Temple's bound by hand for the lowest S level of charges −3, −1, +12 with masses 5, 1, ∞

Particles 1, 2 and 3 have charges −3, −1, +12 and masses 5, 1, ∞, and move in continuous space. With ħ = 1,
H = p₁²/10 + p₂²/2 − 36/r₁ − 12/r₂ + 3/r₁₂,
where r₁ and r₂ are measured from particle 3.
The S sector has L = 0 and even parity. Its continuum starts at E∞ = −3240, the 1s energy of the pair (1, 3). Enclose its lowest level E₁ with a single exponential, relative to the binding energy B = E∞ − E₁.

Bounds are rounded outwards (lower ones down, upper ones up). Gaps and the final percentages come from the printed numbers.

The next level. Removing the positive term 3/r₁₂ lowers the first levels to −3312 (1s1s), −3258 (1s2s) and −3248 (1s3s). On 1s1s and 1s2s, r₁₂ has the matrix D ≈ [0.1254, −0.04648; −0.04648, 0.5001], and by Cauchy–Schwarz 1/r₁₂ is at least the operator that is D⁻¹ on them and 0 elsewhere (Bazley's projection). Adding 3D⁻¹ to their energies gives [−3287.22, 2.30; 2.30, −3251.79], with eigenvalues −3287.37 and −3251.64. 1s3s and the higher states stay put, so, rounding down, E₂ ≥ −3251.7. With no level in between, (H − E₁)(H + 3251.7) ≥ 0, which is Temple's E₁ ≥ ⟨H⟩ − σ²/(−3251.7 − ⟨H⟩) for a state with ⟨H⟩ < −3251.7 and variance σ².

An uncorrelated function. Take φ = exp(−180r₁ − 9r₂), with θᵢ the angle at particle i:
Hφ/φ = −3280.5 − 3/r₂ + 3/r₁₂.
Here ⟨1/r₂⟩ = 9 and ⟨1/r₁₂⟩ = 9220/1029, so ⟨H⟩ ≈ −3280.5000 − 27.0000 + 26.8805 = −3280.6195, which rounds up to −3280.619. Also ⟨1/r₁₂²⟩ ≈ 158.3, ⟨1/r₂²⟩ = 162 and ⟨1/(r₂r₁₂)⟩ = 7380/49. The covariances of 1/r₂ and 1/r₁₂ are
[81.00, 69.97; 69.97, 78.02].
Weighted by the coefficients in Hφ/φ, the diagonal gives 729 + 702 and the cross terms −1259, so σ² ≈ 172. Subtracting 172/28.919 gives −3286.57 ≤ E₁ ≤ −3280.619.

A correlated function. Take φ = exp(−180r₁ − 9.5r₂ + 0.25r₁₂):
Hφ/φ = −3285.16250 − 2.5/r₂ + 2.7/r₁₂ + 9 cos θ₁ + 2.375 cos θ₂.
Here ⟨1/r₂⟩ ≈ 9.25117, ⟨1/r₁₂⟩ ≈ 9.20572, ⟨cos θ₁⟩ ≈ 0.0525318 and ⟨cos θ₂⟩ ≈ 0.995339, so ⟨H⟩ ≈ −3285.16250 − 23.12793 + 24.85544 + 0.47279 + 2.36393 = −3280.59827, which rounds up to −3280.598. The covariances of 1/r₂, 1/r₁₂, cos θ₁ and cos θ₂ are
[85.7, 73.6, 0.409, −0.137; 73.6, 82.2, −0.00700, −0.133; 0.409, −0.00700, 0.333, −7.37e-4; −0.137, −0.133, −7.37e-4, 7.36e-4].
Weighted by the coefficients in Hφ/φ, the diagonal gives 535.6 + 599.2 + 27.0 + 0.004 and the cross terms −1012.5, so σ² ≈ 149. Subtracting 149/28.898 gives −3285.76 ≤ E₁ ≤ −3280.598.

For scale, a separate calculation with 111 Hylleraas terms gives −3280.6310 ≤ E₁ ≤ −3280.6294, whose upper end gives B ≈ 40.6. These are several choices of exp(−αr₁ − βr₂ + γr₁₂), some tuned on a coarse grid:
choice | α, β, γ | E₁ ≤ | σ² | E₁ ≥ | gap/B
hydrogenic | 180, 12, 0 | −3276.27 | 1224 | −3326.1 | 1.2
tuned for ⟨H⟩ at γ = 0 | 180, 9, 0 | −3280.619 | 172 | −3286.57 | 0.15
tuned for Temple at γ = 0 | 180, 9, 0 | −3280.619 | 172 | −3286.57 | 0.15
tuned for ⟨H⟩ | 180, 9, 0 | −3280.619 | 172 | −3286.57 | 0.15
tuned for Temple | 180, 9.5, 0.25 | −3280.598 | 149 | −3285.76 | 0.13
exact cusps | 180, 12, 2.5 | −3279.92 | 2687 | −3375.2 | 2.3

One more term, ψ = (1 + t f) exp(−180r₁ − 9.5r₂ + 0.25r₁₂), with t chosen for the lower bound:
f | t | E₁ ≤ | σ² | E₁ ≥ | gap/B
r₁₂² | −0.38 | −3280.56 | 140.4 | −3285.43 | 0.12
r₁r₂ cos θ₃ | 0.98 | −3280.60 | 134.2 | −3285.25 | 0.11
r₂² | 5.3 | −3279.59 | 148.8 | −3284.93 | 0.13
The table leaves out f = r₁₂, (r₁ − r₂)², r₁r₂, r₁, r₂ and (r₁₂ − r₂), each of which removes under 3% of the lower bound's error. For f = r₂², in Lehmann's form, E₁ ≥ −3251.7 + ‖(H + 3251.7)ψ‖²/⟨ψ|H + 3251.7|ψ⟩ ≈ −3251.7 − (984.1 + 60.63t + 1.624t²)/(28.90 + 2.098t + 0.02301t²), which at t = 5.3 is at least −3284.93.

Measured from −3280.6294, that function's upper bound is 2.6% of B higher and its lower bound 11% lower, against 77% without repulsion. Bazley's small matrix itself gives E₁ ≥ −3287.4, which is 17% lower.